The transverse-field Ising model on a ring of 7 with one edge capped, at Γ = 0.5

With Pauli matrices on 8 sites, H = C − Γ Σ Xᵢ and C = Σ J ZᵢZⱼ over 9 bonds:
J = −1 on 1–2, 1–7, 1–8, 2–3, 2–8, 3–4, 4–5, 5–6, 6–7
Bound the lowest energy E₀.

Bounds are rounded outwards (lower ones down, upper ones up), and the values g(b) are rounded down before they are summed. Errors come from the printed bounds.

C is least, −9, in 2 configurations, such as all up. So −9 − 8×0.5 = −13 ≤ E₀ ≤ −9. Give each site half of its bonds' energy, of size at most ½Σ|J|. Xᵢ anticommutes with that, so E₀ ≥ −6×√(0.5² + 1²) − 2×√(0.5² + 1.5²) ≥ −9.871.

No off-diagonal element is positive, so E₀ ≥ min Hψ/ψ over configurations, for any ψ > 0 (Barta). Take ψ = r^(C/2) with r = 0.48. If flipping site i raises C by 2bᵢ, then Hψ/ψ = Σ g(bᵢ) with g(b) = −b/2 − 0.5×0.48ᵇ, which is at least −1.556 at b = 3, −1.116 at 2, −0.74 at 1, −0.5 at 0, −0.542 at −1, −1.171 at −2, −3.022 at −3. The worst configuration at each value of C:
C | configurations | down spins of the worst | Hψ/ψ
−9 | 2 | {} | 2g(3) + 6g(2) ≥ −9.808
−5 | 32 | {4} | 2g(3) + 3g(2) + 2g(0) + g(−2) ≥ −8.631
−3 | 24 | {1} | 4g(2) + g(1) + 2g(0) + g(−3) ≥ −9.226
−1 | 60 | {4,6} | 2g(3) + g(2) + 2g(0) + 3g(−2) ≥ −8.741
1 | 80 | {2,4} | 2g(2) + g(1) + 2g(0) + 2g(−2) + g(−3) ≥ −9.336
3 | 32 | {3,5,7} | g(2) + 2g(1) + 5g(−2) ≥ −8.451
5 | 24 | {1,4,6} | g(1) + 2g(0) + 4g(−2) + g(−3) ≥ −9.446
7 | 2 | {1,2,4,6} | 2g(−1) + 6g(−2) ≥ −8.11
So Barta's bound is E₀ ≥ −9.808.

The eigenvector certifies −9.46344 ≤ E₀ ≤ −9.46343. It has mean X ≈ 0.23, and weight ≈ 0.89 on the 2 minima of C. Optimized Barta and Rayleigh bounds, with sizes counted after symmetry, and errors from that upper end relative to the 0.46343 that it gains below −9:
  log ψ ∝ C (1 parameter): −9.784 (69%) and −9.235 (49%)
  a weight per bond (5 parameters): −9.753 (62%) and −9.263 (43%)
  + ZᵢZⱼ at distance 2 (10 parameters): −9.524 (13%) and −9.418 (9.8%)
  + all ZᵢZⱼ (16 parameters): −9.491 (5.9%) and −9.444 (4.2%)
  + any function of each bᵢ (17 parameters): −9.485 (4.7%) and −9.451 (2.7%)
Minimizing ⟨H⟩ subject only to ⟨O†O⟩ ≥ 0 needs no enumeration. It gives −9.568 (23%; 53 moments) with O spanned by 1 and single Paulis, −9.568 (23%; 94 moments) with bond ZZ too and −9.4673 (0.84%; 469 moments, 0.5 s) with all bond strings.

The two simple lower bounds at other fields, each retuned:
Γ | anticommutation ≥ | r | Barta ≥ | E₀ ≤
0.25 | −9.23 | 0.36 | −9.22 | −9.11
1 | −12.10 | 0.627 | −11.86 | −10.96
3 | −25.69 | 0.8436 | −25.42 | −24.80
10 | −80.53 | 0.9507 | −80.43 | −80.22